Density-matrix bounds for HPN⁻ as the orbital space grows

The model geometry is Cs, with these bond lengths in Å: P–N 1.54; P–H 1.61. Angle: H–P–N 113°. H(M) is the Coulomb Hamiltonian of 10 electrons in the 5 highest filled orbitals of restricted Hartree–Fock/cc-pVTZ and the first M − 5 of their MP2 natural virtual orbitals, with 7 inner orbitals (6 a′, 1 a″) kept full. This finite model is defined by its integrals in double precision, and its lower bounds say nothing about the continuum.

Orbitals (Cs labels; main atomic weights; outer means beyond the valence shells):
1 (a′): mixed; P 3s 40%, H 1s 19%, N 2s 16%
2 (a′): σ(P–H); N 2p 45%, P 3p 28%
3 (a′): mixed; N 2p 57%, P 3p 32%
4 (a″): π(P–N); P 3p 58%, N 2p 40%
5 (a′): mixed; N 2p 47%, H 1s 24%
6 (a″): π*(P–N); N 2p 57%, P 3p 41%
7 (a′): σ*(P–H); P 3p 42%, H 1s 24%, non-valence 18%
8 (a′): σ*(P–N); P 3p 32%, N 2p 19%, non-valence 30%
9 (a′), 10 (a′): outer
11 (a″): outer P d

E(M) is its lowest singlet eigenvalue, in millihartree (mEh) from the Hartree–Fock determinant Φ, at −395.7221 hartree. How tight are the lower bounds at M = 6, 7, 8, 9, 10 and 11, and does a bound for one space hold in the next?

Energy bounds are rounded outwards (lower ones down, upper ones up), and the tabulated MP2, CCSD and CCSD(T) energies towards E. The gaps and percentages that follow come from the printed numbers, and are rounded up where marked ≤.

⟨H⟩ is linear in the one- and two-electron density matrices (the moments), so its minimum under conditions that every state obeys is a lower bound, here certified in interval arithmetic. The minimizing moments are called the optimum. With annihilators a, occupations n = a†a and their total N, ⟨B†B⟩ ≥ 0 for any linear combination B of monomials aa (D), a†a† (Q) or a†a (G). For aaa (T1) or a†aa (T2), the three-electron terms cancel in ⟨B†B + BB†⟩ ≥ 0. The moments are spin-invariant, and obey the sum rules ⟨X(N − 10)⟩ = ⟨XS_z⟩ = 0 for X = 1 or a†a.

The MP2 occupations of orbitals 6 to 11 are 0.068, 0.044, 0.031, 0.014, 0.012, 0.012. Full CI gives the trial states Ψ, which are numerically exact.
M | determinants | totally symmetric singlet functions | distinct moments | E ≤
6 | C(6,5)² = 36 | 13 | 204 | −30.5204
7 | C(7,5)² = 441 | 106 | 365 | −61.381
8 | C(8,5)² = 3,136 | 616 | 616 | −92.676
9 | C(9,5)² = 15,876 | 2,744 | 990 | −108.635
10 | C(10,5)² = 63,504 | 9,996 | 1,526 | −123.90
11 | C(11,5)² = 213,444 | 30,744 | 2,041 | −136.51

Lower bounds, each with its gap over the correlation energy −E(M) and its seconds (– was not run):
M | DQ | DQG | DQG+T1 | DQG+T1+T2
6 | −30.5205 (≤ 0.00033%, 0.02) | −30.5205 (≤ 0.00033%, 0.05) | −30.5205 (≤ 0.00033%, 0.08) | −30.5205 (≤ 0.00033%, 0.4)
7 | −204.3 (233%, 0.06) | −65.03 (5.9%, 0.1) | −64.54 (5.1%, 0.2) | −61.673 (0.48%, 1.8)
8 | −570 (515%, 0.2) | −102.71 (11%, 0.3) | −99.42 (7.3%, 0.7) | −93.120 (0.48%, 5.2)
9 | −840 (673%, 0.4) | −128.52 (18%, 0.6) | −118.28 (8.9%, 1.4) | −109.344 (0.65%, 14)
10 | −1368 (1004%, 1.1) | −152.0 (23%, 1.6) | −136.49 (10%, 3.9) | –
11 | −1651 (1109%, 2.3) | −175.3 (28%, 2.9) | −154.76 (13%, 7.4) | –
At M = 6 there are only two holes, for which Q is exact.

At M = 7 (moments are uncertified), the DQG optimum violates T2, for example on orbitals 4 [π(P–N)], 5 [mixed], 6 [π*(P–N)] and 7 [σ*(P–H)]. Take B₁ = a†₆↓a₅↑a₄↑, B₂ = a†₆↓a₇↑a₄↑, B₃ = a†₄↓a₆↑a₅↑ and B₄ = a†₆↓a₇↑a₆↑, with {B₂†, B₃} = 0 (braces are anticommutators).
rounded mean of | Ψ | DQG
{B₁†, B₁} = n₄↑n₅↑(1−n₆↓) + (1−n₄↑)(1−n₅↑)n₆↓ = n₆↓ + n₄↑n₅↑ − n₄↑n₆↓ − n₅↑n₆↓ | 0.9362 | 0.9317
{B₂†, B₂} = n₄↑(1−n₆↓)n₇↑ + (1−n₄↑)n₆↓(1−n₇↑) | 0.0407 | 0.0421
{B₃†, B₃} = (1−n₄↓)n₅↑n₆↑ + n₄↓(1−n₅↑)(1−n₆↑) | 0.0367 | 0.0397
{B₄†, B₄} = n₆↑(1−n₆↓)n₇↑ + (1−n₆↑)n₆↓(1−n₇↑) | 0.0081 | 0.0076
{B₁†, B₂} = [n₄↑(1−n₆↓) − (1−n₄↑)n₆↓]a†₅↑a₇↑ = (n₄↑ − n₆↓)a†₅↑a₇↑ | 0.0185 | 0.0176
{B₁†, B₃} = [n₅↑ + (1−n₅↑)]a†₄↑a†₄↓a₆↓a₆↑ = a†₄↑a†₄↓a₆↓a₆↑ | −0.1704 | −0.1800
{B₁†, B₄} = [(1−n₆↓) + n₆↓]a†₄↑a†₅↑a₇↑a₆↑ = a†₄↑a†₅↑a₇↑a₆↑ | −0.0413 | −0.0433
{B₂†, B₄} = [(1−n₆↓)n₇↑ − n₆↓(1−n₇↑)]a†₄↑a₆↑ = −(n₆↓ − n₇↑)a†₄↑a₆↑ | −0.0105 | −0.0122
{B₃†, B₄} = −[n₆↑ + (1−n₆↑)]a†₅↑a†₆↓a₇↑a₄↓ = −a†₅↑a†₆↓a₇↑a₄↓ | 0.0101 | 0.0118
For B = B₁ − 2B₂ + 6B₃ − 7B₄, the last column gives ⟨B†B + BB†⟩ = 0.9317 + 4×0.0421 + 36×0.0397 + 49×0.0076 − 4×0.0176 − 12×0.1800 + 14×0.0433 − 28×0.0122 − 84×0.0118 = −0.0553, against 0.1341 in Ψ. Alone, this 4×4 block gives E ≥ −65.00, closing 0.8% of the gap.

At M = 8, the DQG optimum violates T1, for example on orbitals 2 [σ(P–H)], 3, 5 [mixed] and 7 [σ*(P–H)]. Take B₁ = a₇↑a₃↑a₂↑ and B₂ = a₇↑a₅↑a₂↑.
rounded mean of | Ψ | DQG
{B₁†, B₁} = n₂↑n₃↑n₇↑ + (1−n₂↑)(1−n₃↑)(1−n₇↑) = 1 − n₂↑ − n₃↑ − n₇↑ + n₂↑n₃↑ + n₂↑n₇↑ + n₃↑n₇↑ | 0.01170 | 0.00960
{B₂†, B₂} = n₂↑n₅↑n₇↑ + (1−n₂↑)(1−n₅↑)(1−n₇↑) | 0.00684 | 0.00595
{B₁†, B₂} = [n₂↑n₇↑ − (1−n₂↑)(1−n₇↑)]a†₃↑a₅↑ = −(1 − n₂↑ − n₇↑)a†₃↑a₅↑ | −0.00698 | −0.00804
In the last column the cross term's size exceeds the Cauchy–Schwarz limit √(0.00960×0.00595) = 0.00756. For B = 2B₁ + 3B₂, ⟨B†B + BB†⟩ = 4×0.00960 + 9×0.00595 − 12×0.00804 = −0.00453, against 0.02460 in Ψ. Alone, this 2×2 block gains next to nothing.

At M = 8, the DQG optimum violates T2, for example on orbitals 2 [σ(P–H)], 3, 5 [mixed] and 7 [σ*(P–H)]. Take B₁ = a†₇↓a₇↑a₂↑, B₂ = a†₇↓a₇↑a₃↑ and B₃ = a†₇↓a₇↑a₅↑.
rounded mean of | Ψ | DQG
{B₁†, B₁} = n₂↑n₇↑(1−n₇↓) + (1−n₂↑)(1−n₇↑)n₇↓ = n₇↓ + n₂↑n₇↑ − n₂↑n₇↓ − n₇↑n₇↓ | 0.0111 | 0.0087
{B₂†, B₂} = n₃↑n₇↑(1−n₇↓) + (1−n₃↑)(1−n₇↑)n₇↓ | 0.0086 | 0.0068
{B₃†, B₃} = n₅↑n₇↑(1−n₇↓) + (1−n₅↑)(1−n₇↑)n₇↓ | 0.0061 | 0.0048
{B₁†, B₂} = [n₇↑(1−n₇↓) − (1−n₇↑)n₇↓]a†₂↑a₃↑ = (n₇↑ − n₇↓)a†₂↑a₃↑ | 0.0023 | 0.0028
{B₁†, B₃} = [n₇↑(1−n₇↓) − (1−n₇↑)n₇↓]a†₂↑a₅↑ = (n₇↑ − n₇↓)a†₂↑a₅↑ | 0.0025 | 0.0025
{B₂†, B₃} = [n₇↑(1−n₇↓) − (1−n₇↑)n₇↓]a†₃↑a₅↑ = (n₇↑ − n₇↓)a†₃↑a₅↑ | −0.0047 | −0.0050
For B = B₁ − 2B₂ − 2B₃, the last column gives ⟨B†B + BB†⟩ = 0.0087 + 4×0.0068 + 4×0.0048 − 4×0.0028 − 4×0.0025 − 8×0.0050 = −0.0061, against 0.0131 in Ψ. Alone, this 3×3 block gives E ≥ −102.69, closing 0.2% of the gap.

At M = 9, the DQG optimum violates T1, for example on orbitals 2 [σ(P–H)], 5 [mixed], 7 [σ*(P–H)] and 8 [σ*(P–N)]. Take B₁ = a₈↑a₅↑a₂↑ and B₂ = a₇↑a₅↑a₂↑.
rounded mean of | Ψ | DQG
{B₁†, B₁} = n₂↑n₅↑n₈↑ + (1−n₂↑)(1−n₅↑)(1−n₈↑) = 1 − n₂↑ − n₅↑ − n₈↑ + n₂↑n₅↑ + n₂↑n₈↑ + n₅↑n₈↑ | 0.0068 | 0.0072
{B₂†, B₂} = n₂↑n₅↑n₇↑ + (1−n₂↑)(1−n₅↑)(1−n₇↑) | 0.0075 | 0.0044
{B₁†, B₂} = [n₂↑n₅↑ − (1−n₂↑)(1−n₅↑)]a†₈↑a₇↑ = −(1 − n₂↑ − n₅↑)a†₈↑a₇↑ | 0.0058 | 0.0077
In the last column the cross term's size exceeds the Cauchy–Schwarz limit √(0.0072×0.0044) = 0.0056. For B = B₁ − B₂, ⟨B†B + BB†⟩ = 0.0072 + 0.0044 − 2×0.0077 = −0.0038, against 0.0027 in Ψ. Alone, this 2×2 block gives E ≥ −128.43, closing 0.5% of the gap.

The best bounds enclose the fall in E at each step. The last two columns name the first trial state that lies below the smaller space's lower bound.
step | at least | at most | undercuts DQG | undercuts DQ
6 → 7 | −30.5205 − (−61.381) = 30.8605 | −30.5204 − (−61.673) = 31.1526 | M = 7 | M = 7
7 → 8 | −61.673 − (−92.676) = 31.003 | −61.381 − (−93.120) = 31.739 | M = 8 | none here
8 → 9 | −93.120 − (−108.635) = 15.515 | −92.676 − (−109.344) = 16.668 | M = 9 | none here
9 → 10 | −109.344 − (−123.90) = 14.556 | −108.635 − (−136.49) = 27.855 | M = 11 | none here
10 → 11 | −136.49 − (−136.51) = 0.02 | −123.90 − (−154.76) = 30.86 | none here | none here
So a bound does not carry over: the best one for M = 6, 7, 8, 9 or 10 is provably false in the next space.

Floating-point approximations, and the side of E(M) on which the bounds put them:
M | MP2 | CCSD | CCSD(T)
6 | −17.4 above | −30.5204 undecided | −30.5204 undecided
7 | −46.5 above | −60.28 above | −60.95 above
8 | −83.7 above | −90.5 above | −91.94 above
9 | −96.3 above | −106.2 above | −107.71 above
10 | −111.0 above | −121.2 above | −122.77 above
11 | −122.0 above | −132.9 above | −135.23 above
With all 66 virtual orbitals, MP2 gives −284.2.